Two proposed lower bounds for Cl¹⁴⁺

In atomic units and in the continuum, three electrons around a fixed charge 17 have H = Σ (pᵢ²/2 − 17/rᵢ) + Σ 1/rᵢⱼ, with three pairs. E is the lowest energy.
Test these claims.
(a) The shells hold 2, 1. Each electron is screened by those in lower shells and by half of the others in its own, so E ≥ −2·16.5²/2 − 1·15²/8.
(b) The shells up to n hold about 2n³/3 electrons and each full one binds by 17², so E ≥ −17²·4.5^(1/3).

Final and intermediate bounds are rounded outwards (lower ones down, upper ones up) unless marked otherwise. Gaps come from the printed bounds.

1. A trial state. For this bound, take the filling 1s² 2s¹, which needn't be the atom's own. Average over determinants and drop exchange. By Newton's theorem each pair repels by at most ⟨1/r⟩ of its later member, so each subshell sees a point charge Z* and can be hydrogenic. Within a nodeless one there is a further factor 1 − C(4n, 2n)/16ⁿ, at most 5/8 for 1s. Some combination of hydrogenic 1s and 2s is orthogonal to the 1s already chosen, and serves as 2s with energy at most −Z*²/8.
1s²: Z* = 17 − 5/16 = 16.6875, energy −2·16.6875²/2 ≤ −278.47
2s¹: Z* = 17 − 2 = 15, energy −15²/8 ≤ −28.12
The sum gives E ≤ −306.59.

2. A bound that holds. Without repulsion the levels −289/(2n²) fill as 2, 1, so E ≥ −(289/2)·(2 + 1/4) = −2601/8 ≥ −325.13.

3. The claims.
(a) comes to −300.38 (rounded down), and is false: the trial state lies at least 6.21 below it. Newton's theorem makes that the most screening, not the least, so the number is an upper bound.
(b) comes to −477.13 (rounded down), and is sound. The shells up to n hold n(n + 1)(2n + 1)/3, which is more, so the estimate errs on the safe side: exact filling gives −(289/2)·(2 + 1/4) ≥ −325.13.

Result: −325.13 ≤ E ≤ −306.59. Relative to the trial state's total binding, 306.59, the gaps are 6.0% (no repulsion) and 55.6% (claim (b)).